A two-electron quantum dot, between two solvable couplings

Two electrons in ℝ² have H = ½(p₁² + p₂² + r₁² + r₂²) + V in oscillator units, with V = 13/r at distance r. In effective atomic units that is ω = 1/169. E is the lowest level with relative angular momentum 1 (a triplet) and an unexcited centre of mass.

Bounds are rounded outwards (lower ones down, upper ones up), and λ's fraction of the way between the solvable couplings is rounded down. Relative errors come from the printed numbers.

Write the state as f(r) times the free r exp(−r²/4). On f, H = 3 + K + V, and means ⟨…⟩ have the weight r³ exp(−r²/2). Here Krᵏ = k rᵏ − k(k + 2) rᵏ⁻². With V = λ/r and ε = E − 3, f = Σcₖrᵏ needs k(k + 2)cₖ = λcₖ₋₁ + (k − 2 − ε)cₖ₋₂, with c₀ = 1.

To end at degree 5 the series needs ε = 5, and then c₁ = (1/3)λ, c₂ = −5/8 + (1/24)λ², c₃ = −(47/360)λ + (1/360)λ³, c₄ = 5/64 − (23/2160)λ² + (1/8640)λ⁴, c₅ = (977/100800)λ − (1/2160)λ³ + (1/302400)λ⁵ and c₆ = −5/3072 + (6151/14515200)λ² − (1/82944)λ⁴ + (1/14515200)λ⁶. The largest zero of c₆, λ ≈ 11.34006, gives the nodeless ground state f ≈ 1 + 3.780r + 4.733r² + 2.570r³ + 0.6228r⁴ + 0.05492r⁵.

To end at degree 6 the series needs ε = 6, and then c₁ = (1/3)λ, c₂ = −3/4 + (1/24)λ², c₃ = −(29/180)λ + (1/360)λ³, c₄ = 1/8 − (59/4320)λ² + (1/8640)λ⁴, c₅ = (73/4200)λ − (19/30240)λ³ + (1/302400)λ⁵, c₆ = −1/192 + (3379/3628800)λ² − (13/725760)λ⁴ + (1/14515200)λ⁶ and c₇ = −(253/705600)λ + (5659/228614400)λ³ − (11/32659200)λ⁵ + (1/914457600)λ⁷. The largest zero of c₇, λ ≈ 14.34260, gives likewise f ≈ 1 + 4.781r + 7.821r² + 5.885r³ + 2.213r⁴ + 0.4026r⁵ + 0.02807r⁶.

ε(λ) is concave, being a minimum of linear functions, and λ = 13 lies at least 0.55284 of the way from 11.34006 to 14.34260, so ε ≥ 5 + 0.55284 ≥ 5.5528. The two exact states, used as trial states, give the tangents 5 + 1.65994 × 0.345668 ≤ 5.5738 and 6 − 1.3426 × 0.321562 ≤ 5.5683, whose slopes are their means of 1/r. The chord can be rescaled. Give the first problem 0.46 of the relative kinetic energy and 0.395 of the trap, and the second the rest. They use 11.34006(0.46³ × 0.395)^¼ + 14.34260(0.54³ × 0.605)^¼ ≈ 12.9897 of λ, so ε ≥ 7√(0.46 × 0.395) + 8√(0.54 × 0.605) − 2 ≥ 5.5564.

At λ = 13 itself, take ε = 5.552, the best from a scan, and stop at degree 6, working with exact coefficients and rounding only for display:
f ≈ 1 + (13/3)r + 6.3477r² + 4.1863r³ + 1.3281r⁴ + 0.18806r⁵ + 0.0079907r⁶
(K + V − 5.552)f ≈ 6.896×10⁻⁵r⁵ + 0.003580r⁶.
Both are positive, so Barta gives ε ≥ 5.552.
With 5.649 and degree 5:
f ≈ 1 + (13/3)r + 6.3355r² + 4.1478r³ + 1.2834r⁴ + 0.16278r⁵
(K + V − 5.649)f ≈ −0.0002619r⁴ − 0.1056r⁵.
Their signs differ everywhere, so the mean energy is lower and ε ≤ 5.649.

⟨Krᵏ⟩ = 0 and ⟨r⟩ = μ = (3/2)√(π/2) ≈ 1.879971 give ⟨r²⟩ = 4, ⟨r³⟩ = 5μ, ⟨r⁴⟩ = 24, ⟨r⁵⟩ = 35μ, ⟨r⁶⟩ = 192, ⟨r⁷⟩ = 315μ and ⟨r⁸⟩ = 1920, and so on. So Barta's unrounded f has ⟨f²⟩ ≈ 33751, mean 5.552 + 0.00973958 and variance 2.886×10⁻⁵. The series ends at degree 7 with one change of sign at λ ≈ 11.98, where the second level is therefore at least 7, and it rises with λ, so Temple subtracts 2.886×10⁻⁵/(7 − 5.56173958).

Against the estimate ε ≈ 5.56172339 from 14 powers:
method | ε | relative error
chord | ≥ 5.5528 | 0.16%
rescaled chord | ≥ 5.5564 | 0.096%
series of degree 6 | ≥ 5.552 | 0.17%
Temple | ≥ 5.5617195 | 7.0×10⁻⁵%
better tangent | ≤ 5.5683 | 0.12%
series of degree 5 | ≤ 5.649 | 1.6%
mean of Barta's f | ≤ 5.561740 | 0.00030%
Hence 8.5617195 ≤ E ≤ 8.561740.